Certified bond orders and charges of a seven-site cluster with 14 bonds in the Hubbard model

The seven sites have one orbital each, and the 14 bonds are 1–2–3, 4–5–6, 1–3, 1–4, 1–5, 1–6, 1–7, 2–4, 2–5, 2–6, 2–7 and 4–7. The Hamiltonian is H = −t Σ hᵢⱼ + Σ εᵢnᵢ + U Σ nᵢ↑nᵢ↓, where hᵢⱼ = Σσ (c†ᵢσ cⱼσ + h.c.) hops along a bond. Here t = −1 and U = 2, so energies are in units of |t|. The site energy εᵢ is 1 on sites 6 and 7, and 0 elsewhere.

Consider the lowest state of this finite lattice model with four electrons and total spin S = Sᶻ = 0, or the equal mixture if there are several. We bound its expectation values of 12 local operators X, such as h₁₂, n₄, n₆↑n₆↓ and S₄·S₅. A bond's order is ⟨hᵢⱼ⟩/2.

Bounds are rounded outwards (lower ones down, upper ones up, after a tiny safety margin that can shift even round values). Ratios and percentages come from the printed numbers.

The one-electron levels are −2, −1.414, −1, 0, 0.438, 1.414 and 4.562, so four free electrons close a shell below a gap of 0.414. Site by site, the frontier orbitals are (0, 0, 0, 0.65, −0.65, 0.27, −0.27) at −1.414 and (0.71, −0.71, 0, 0, 0, 0, 0) at −1. A Lanczos vector of spin 0 over 441 determinants shows that the lowest singlet has ⟨H⟩ ≤ −5.8032, against −5.4839 for the best determinant found, a correlation energy of 0.3193. So that singlet's ⟨X⟩ lies between the least and greatest values over all moments that obey its ceiling on ⟨H⟩, make ⟨A†B⟩ a positive semidefinite matrix, and have ⟨A†Z⟩ = 0 for Z = Σnᵢ − 4 and the total Sᶻ and S⁺. They are also invariant under spin rotations and the four permutations of the sites that preserve H. A and B run over 1, cᵢσ, nᵢ, nᵢ↑nᵢ↓, cᵢ↑cᵢ↓ and the spins Sᵢ and the families below, together with adjoints, spin-rotated images and i ↔ j.

level | added | moments | ⟨H⟩ ≥ | room under the ceiling | room/correlation energy | seconds for all X
1 | nᵢ↓cᵢ↑ on the 7 sites | 102 | −6.2291 | 0.4259 | 133% | 1.2
2 | Sᶻᵢcⱼ↑ + S⁻ᵢcⱼ↓ on the 14 bonds; Sᶻᵢcₖ↑ + S⁻ᵢcₖ↓ on the 7 pairs i, k two bonds apart | 409 | −5.8511 | 0.0479 | 15% | 6.9
3 | c†ⱼ↓cᵢ↑cᵢ↓ on the 14 bonds; nᵢcⱼ↑ on the 14 bonds; c†ᵢσ cⱼσ′ and cᵢσ cⱼσ′ on the 14 bonds | 1022 | −5.8068 | 0.0036 | 1.1% | 51
4 | stationarity conditions, ⟨[H, A†B]⟩ = 0, true of any eigenstate, for A and B of the form cᵢ↑ or nᵢ↓cᵢ↑ | 1022 | −5.8064 | 0.0032 | 1.0% | 43

Each end of each interval on ⟨X⟩ has its own verified certificate.

X | free electrons | level 1 | level 2 | level 3 | level 4 | symmetry-averaged trial state
h₁₂ | 1.000 | [−0.68, 1.16] | [0.19, 1.00] | [0.822, 0.938] | [0.847, 0.902] | 0.897
h₁₃ | −1.000 | [−1.25, −0.45] | [−1.06, −0.80] | [−0.9876, −0.9176] | [−0.9582, −0.9483] | −0.9554
h₁₄ | −0.500 | [−0.77, −0.05] | [−0.53, −0.28] | [−0.4324, −0.3695] | [−0.4050, −0.3964] | −0.4001
h₁₆ | −0.500 | [−0.83, −0.11] | [−0.64, −0.40] | [−0.5681, −0.5070] | [−0.5421, −0.5329] | −0.5391
h₄₅ | −1.457 | [−1.64, −0.21] | [−1.43, −0.81] | [−1.352, −1.227] | [−1.308, −1.271] | −1.301
h₁₂ − h₄₅ | 2.457 | [0.04, 2.58] | [1.06, 2.35] | [2.077, 2.261] | [2.121, 2.206] | 2.198
n₄ | 0.979 | [0.42, 1.02] | [0.65, 0.93] | [0.8493, 0.8954] | [0.8633, 0.8774] | 0.8759
n₆ | 0.271 | [0.05, 0.58] | [0.22, 0.43] | [0.3335, 0.3837] | [0.3511, 0.3616] | 0.3595
n₄↑n₄↓ | 0.239 | [−0.001, 0.191] | [0.031, 0.149] | [0.1066, 0.1335] | [0.1163, 0.1239] | 0.1225
n₆↑n₆↓ | 0.018 | [−0.001, 0.087] | [0.001, 0.028] | [0.0101, 0.0184] | [0.0134, 0.0150] | 0.0144
S₄·S₅ | −0.199 | [−0.65, 0.65] | [−0.35, −0.05] | [−0.2998, −0.2460] | [−0.2824, −0.2604] | −0.2758
S₄·S₇ | −0.020 | [−0.46, 0.46] | [−0.046, 0.036] | [−0.0197, −0.0013] | [−0.0159, −0.0055] | −0.0102

Level 1 proves that ⟨h₁₂⟩ > ⟨h₄₅⟩. Level 3 proves that the interaction lowers ⟨S₄·S₅⟩. Subtracting level 4's intervals of h₁₂ and h₄₅ would give [2.118, 2.210], 1.08 times as wide as bounding the difference itself.

A worse trial state raises the ceiling. At level 3 the interval for h₄₅ then grows like this:

ceiling raised by | room | interval | width/√room
0 | 0.0036 | [−1.352, −1.227] | 2.1
0.004 | 0.0076 | [−1.379, −1.195] | 2.1
0.01 | 0.0136 | [−1.407, −1.160] | 2.1
0.05 | 0.0536 | [−1.510, −0.998] | 2.2

From the first row to the third, the width goes as the room to the power 0.51, near the ½ expected if the least energy at fixed ⟨X⟩ is quadratic in ⟨X⟩.